Bounds on the pair-binding energy of an open chain of 6 sites in the attractive Hubbard model

The six sites have one orbital each, and the five bonds are 1–2–3–4–5–6. The Hamiltonian is H = −t Σ hᵢⱼ + Σ εᵢnᵢ + U Σ nᵢ↑nᵢ↓, where hᵢⱼ = Σσ (c†ᵢσ cⱼσ + h.c.) hops along a bond. Here t = 1 and U = −1, so energies are in units of t. The site energy εᵢ is −2 on sites 3 and 4, and 0 elsewhere.

E(N) is the lowest energy of this finite lattice model with N electrons and any spin. We bound Δ = E(6) + E(4) − 2E(5).

Bounds are rounded outwards (lower ones down, upper ones up). Differences and percentages come from the printed numbers.

The one-electron levels are −3.3301, −1.8019, −0.7984, −0.4450, 1.1284 and 1.2470, so five free electrons leave an open shell, with one in the orbital at −0.7984. Site by site, the frontier orbital is (0.53, 0.42, −0.19, −0.19, 0.42, 0.53) at −0.7984.

energy | N = 4 | N = 5 | N = 6 | second difference
free electrons | −10.2640 | −11.0624 | −11.8608 | 0.0000
least interaction energy | −2 | −2 | −3 | −1
best determinant found (upper bounds) | −11.541 | −12.465 | −13.658 | −0.269
numerical eigenvector (upper bounds) | −11.567 | −12.498 | −13.769 | −0.340

The numerical eigenvectors have spins 0, 1/2 and 0. To prove Δ < 0, a lower bound on E(5) must exceed the mean of its neighbours' upper bounds, −12.668. For each N we minimize ⟨H⟩ over moments for which ⟨A†B⟩ is a positive semidefinite matrix and ⟨A†(Σnᵢ − N)⟩ = 0, averaging over the symmetry (1↔6, 2↔5, 3↔4), and verify the dual solution in interval arithmetic. For N = 5 every multiplet has a member with total Sᶻ = ½, so that is fixed too. At odd N, operators that lead to an impossible sector are set to annihilate the state. Rung 0 draws A and B from 1, cᵢσ, nᵢ, nᵢ↑nᵢ↓, cᵢ↑cᵢ↓ and the spins Sᵢ, and each later rung adds a family, all together with adjoints, spin-rotated images and i ↔ j.

rung | added | most moments | seconds | E(4) ≥ | E(5) ≥ | E(6) ≥ | Δ ≥ | Δ ≤
0 | – | 117 | 0.08 | −12.264 | −13.063 | −14.861 | −2.129 | 0.790
1 | nᵢ↓cᵢ↑ on the 6 sites | 165 | 0.1 | −11.583 | −12.567 | −13.921 | −0.508 | −0.202
2 | c†ⱼ↓cᵢ↑cᵢ↓ on the 5 bonds | 281 | 0.2 | −11.578 | −12.536 | −13.890 | −0.472 | −0.264
3 | nᵢcⱼ↑ on the 5 bonds | 453 | 0.3 | −11.570 | −12.507 | −13.799 | −0.373 | −0.322
4 | c†ᵢσ cⱼσ′ and cᵢσ cⱼσ′ on the 5 bonds | 609 | 0.5 | −11.570 | −12.506 | −13.799 | −0.373 | −0.324
5 | c†ₖ↓cᵢ↑cᵢ↓ on the 4 pairs i, k two bonds apart | 748 | 0.8 | −11.569 | −12.502 | −13.791 | −0.364 | −0.332
6 | nᵢcₖ↑ on the 4 pairs i, k two bonds apart | 897 | 1.2 | −11.569 | −12.500 | −13.776 | −0.349 | −0.336
7 | Sᶻᵢcⱼ↑ + S⁻ᵢcⱼ↓ on the 5 bonds | 1172 | 2.2 | −11.569 | −12.500 | −13.772 | −0.345 | −0.336
8 | the spin-½ parts of c†cc, one factor per site, on the 4 connected triples | 1827 | 7.3 | −11.568 | −12.499 | −13.770 | −0.342 | −0.338

Rung 1 is the first to prove Δ < 0, so no chemical potential makes N = 5 the ground state. Moving one electron between two separate copies that hold 5 each lowers their total energy by 0.338 to 0.342. Rung 3 shows that the determinants' −0.269 is too high. The last brackets on the three energies are 0.001, 0.001 and 0.001 wide, which makes that on Δ 0.004 wide, or 1.2% of the trial states' |Δ|.

Rung 8 gives these bounds when it is told less about the sector. With only the mean number fixed, it admits an equal mixture of 4 and 6 electrons, so no list of operators could prove Δ < 0.

rung 8 with | E(4) ≥ | E(5) ≥ | E(6) ≥ | Δ ≥ | Δ ≤
no condition on Sᶻ | −11.568 | −12.667 | −13.770 | −0.342 | −0.002
only ⟨Σnᵢ⟩ = N | −11.568 | −12.675 | −13.770 | −0.342 | 0.014

These are some of the last rung's uncertified moments, with the symmetry-averaged trial states' in brackets.

moment | N = 4 | N = 5 | N = 6
⟨n₁⟩ | 0.048 (0.048) | 0.321 (0.321) | 0.637 (0.637)
⟨n₂⟩ | 0.307 (0.307) | 0.541 (0.541) | 0.679 (0.679)
⟨n₃⟩ | 1.645 (1.645) | 1.638 (1.638) | 1.684 (1.684)
Σ⟨nᵢ↑nᵢ↓⟩ | 1.460 (1.460) | 1.558 (1.558) | 2.145 (2.144)

Around other electron numbers, rung 8 gives:

N | E(N) ≥ | E(N) ≤ | Δ ≥ | trial Δ | Δ ≤
2 | −7.126 | −7.125 | – | – | –
3 | −9.188 | −9.187 | −0.320 | −0.318 | −0.316
4 | −11.568 | −11.567 | 1.447 | 1.449 | 1.451
5 | −12.499 | −12.498 | −0.342 | −0.340 | −0.338
6 | −13.770 | −13.769 | 0.426 | 0.429 | 0.431
7 | −14.613 | −14.611 | −0.320 | −0.318 | −0.314
8 | −15.772 | −15.771 | 1.808 | 1.811 | 1.813
9 | −15.121 | −15.120 | – | – | –